The order of the low levels of LiH₆⁷⁺ (centred octahedron, R = 3 bohr)

Two electrons move in the continuum around fixed nuclei: Li and H(2) are the poles of a regular octahedron and H(3), H(4), H(5) and H(6) go round its equator, all at a distance R from H(1) at its centre, where R = 3. In atomic units Ĥ = h₁ + h₂ + 1/r₁₂, with h = −∇²/2 − 1/r_H(1) − 3/r_Li − 1/r_H(2) − 1/r_H(3) − 1/r_H(4) − 1/r_H(5) − 1/r_H(6). Energies omit the nuclear repulsion, 5·1/3 + 3/3 + 8·1/4.243 + 4·3/4.243 + 2·1/6 + 3/6 ≈ 8.214. The point group is C4v, with H(1) at (0, 0, −0.67), Li at (0, 0, 2.33), H(2) at (0, 0, −3.67) and H(3) at (3.00, 0, −0.67) and the others placed by symmetry. Levels are numbered 1¹A₁, 2¹A₁, … in each sector. How much of their order can be proved?

Bounds are rounded outwards (lower ones down, upper ones up). Gaps come from the printed numbers.

The states of h below −1.66 are counted by the eigenvalues above 1 of its Birman–Schwinger kernel. Expanding that in 1995 Sturmians, with a bound on the rest, shows that eigenvalue number 23 is at most 0.989, so there are only 22: 8×a₁ + 5×e + 2×b₁ + 2×b₂. Gaussian orbitals |i⟩ approximate those, and 6×a₁ + 3×e + b₁ more allow for correlation. Bounds on their residuals prove h ≥ Σ eᵢ|i⟩⟨i| − 1.66(1 − P), where P projects on all 35. These are the main ones used below, with their radius about the centre of charge, their mean inverse distance from each kind of centre (which shows where they sit) and their e:

orbital | √⟨r²⟩ | ⟨1/r_H(1)⟩ | ⟨1/r_Li⟩ | ⟨1/r_H(2)⟩ | ⟨1/r_H(3)⟩ | e
1a₁ | 2.39 | 0.34 | 3.00 | 0.17 | 0.24 | −5.952
2a₁ | 1.56 | 0.98 | 0.44 | 0.29 | 0.33 | −3.204
3a₁ | 2.15 | 0.63 | 0.60 | 0.32 | 0.29 | −2.668
1e | 2.52 | 0.42 | 0.52 | 0.21 | 0.32 | −2.668
2e | 2.9 | 0.38 | 0.52 | 0.23 | 0.34 | −2.435
4a₁ | 3.0 | 0.48 | 0.41 | 0.22 | 0.35 | −2.419
1b₁ | 3.1 | 0.36 | 0.26 | 0.24 | 0.46 | −2.366
5a₁ | 3.4 | 0.37 | 0.66 | 0.20 | 0.27 | −2.309
6a₁ | 3.3 | 0.42 | 0.29 | 0.88 | 0.27 | −2.280
1b₂ | 3.0 | 0.37 | 0.31 | 0.22 | 0.30 | −2.025

Without repulsion a configuration has its bare energy, the sum of its e. A state with an electron outside P is only known to lie above −5.952 − 1.66 = −7.612, a ceiling on every bound from these orbitals. Bazley's projection restores part of the repulsion: by Cauchy–Schwarz, 1/r₁₂ is at least the operator that is (Q r₁₂ Q)⁻¹ on a set Q of configurations and 0 elsewhere, so that replacement lowers every level. Here Q holds all 1225 products, and the true Ĥ in the same space gives upper bounds (64 s). Each gap is relative to the level's distance below the one-electron ion at −5.945.

level | leading configuration (uncertified) | its bare energy | lower | upper | gap
1¹A₁ | (1a₁)² 96% | −5.952 − 5.952 = −11.904 | −10.345 | −10.160 | 4.4%
1³A₁ | 1a₁ 2a₁ 95% | −5.952 − 3.204 = −9.156 | −8.781 | −8.770 | 0.39%
2¹A₁ | 1a₁ 2a₁ 93% | −5.952 − 3.204 = −9.156 | −8.772 | −8.760 | 0.43%
1³E | 1a₁ 1e 72% | −5.952 − 2.668 = −8.620 | −8.257 | −8.247 | 0.43%
1¹E | 1a₁ 1e 70% | −5.952 − 2.668 = −8.620 | −8.255 | −8.244 | 0.48%
2³A₁ | 1a₁ 3a₁ 69% | −5.952 − 2.668 = −8.620 | −8.196 | −8.182 | 0.63%
3¹A₁ | 1a₁ 3a₁ 54% | −5.952 − 2.668 = −8.620 | −8.173 | −8.153 | 0.91%
3³A₁ | 1a₁ 4a₁ 81% | −5.952 − 2.419 = −8.371 | −8.084 | −8.070 | 0.66%
4¹A₁ | 1a₁ 4a₁ 79% | −5.952 − 2.419 = −8.371 | −8.083 | −8.069 | 0.66%
1¹B₁ | 1a₁ 1b₁ 99% | −5.952 − 2.366 = −8.318 | −8.067 | −8.053 | 0.66%
1³B₁ | 1a₁ 1b₁ 99% | −5.952 − 2.366 = −8.318 | −8.067 | −8.053 | 0.66%
4³A₁ | 1a₁ 6a₁ 70% | −5.952 − 2.280 = −8.232 | −7.941 | −7.920 | 1.1%
5¹A₁ | 1a₁ 6a₁ 53% | −5.952 − 2.280 = −8.232 | −7.905 | −7.866 | 2.0%
2³E | 1a₁ 2e 63% | −5.952 − 2.435 = −8.387 | −7.881 | −7.850 | 1.6%
2¹E | 1a₁ 2e 56% | −5.952 − 2.435 = −8.387 | −7.852 | −7.809 | 2.3%
5³A₁ | 1a₁ 5a₁ 74% | −5.952 − 2.309 = −8.261 | −7.697 | −7.659 | 2.2%
1¹B₂ | 1a₁ 1b₂ 95% | −5.952 − 2.025 = −7.977 | −7.695 | −7.676 | 1.1%
1³B₂ | 1a₁ 1b₂ 95% | −5.952 − 2.025 = −7.977 | −7.695 | −7.676 | 1.1%

The same calculation puts every other level at −7.650 or above, so exactly 7·1 + 2·2 + 7·3 + 2·6 = 44 states lie lower, counting each level's spin and spatial degeneracy. The proved order is 1¹A₁ < {1³A₁, 2¹A₁} < {1³E, 1¹E} < 2³A₁ < 3¹A₁ < {3³A₁, 4¹A₁} < {1¹B₁, 1³B₁} < 4³A₁ < {5¹A₁, 2³E, 2¹E} < {5³A₁, 1¹B₂, 1³B₂}, with chains of overlapping enclosures in braces. Within braces, 5¹A₁ lies below 2¹E. Repulsion puts 5¹A₁ below 2¹E, although 1a₁ 6a₁ starts 0.155 above 1a₁ 2e.

Separate Temple–Lehmann bounds with correlated Gaussians narrow 1¹A₁ to [−10.174830, −10.174651], 1³A₁ to [−8.772046, −8.771188] and 1³E to [−8.24917, −8.24742].

Where one configuration makes up at least half of both a triplet and a singlet of the same symmetry, the best of these enclosures test Hund's rule. The means are those of the pure configuration in each spin:

configuration | levels | ⟨r₁₂⟩ | ⟨1/r₁₂⟩ | singlet − triplet | lower level
1a₁ 2a₁ | 1³A₁, 2¹A₁ | 2.80, 2.78 | 0.412, 0.441 | [−0.000812, 0.012046] | undecided
1a₁ 1e | 1³E, 1¹E | 2.61, 2.56 | 0.493, 0.540 | [−0.00758, 0.00517] | undecided
1a₁ 3a₁ | 2³A₁, 3¹A₁ | 2.76, 2.72 | 0.505, 0.597 | [0.009, 0.043] | triplet
1a₁ 4a₁ | 3³A₁, 4¹A₁ | 3.35, 3.33 | 0.374, 0.406 | [−0.013, 0.015] | undecided
1a₁ 1b₁ | 1³B₁, 1¹B₁ | 4.06, 4.06 | 0.260, 0.260 | [−0.014, 0.014] | undecided
1a₁ 6a₁ | 4³A₁, 5¹A₁ | 4.98, 4.97 | 0.260, 0.286 | [0.015, 0.075] | triplet
1a₁ 2e | 2³E, 2¹E | 3.01, 2.95 | 0.478, 0.540 | [−0.002, 0.072] | undecided
1a₁ 1b₂ | 1³B₂, 1¹B₂ | 3.59, 3.59 | 0.311, 0.312 | [−0.019, 0.019] | undecided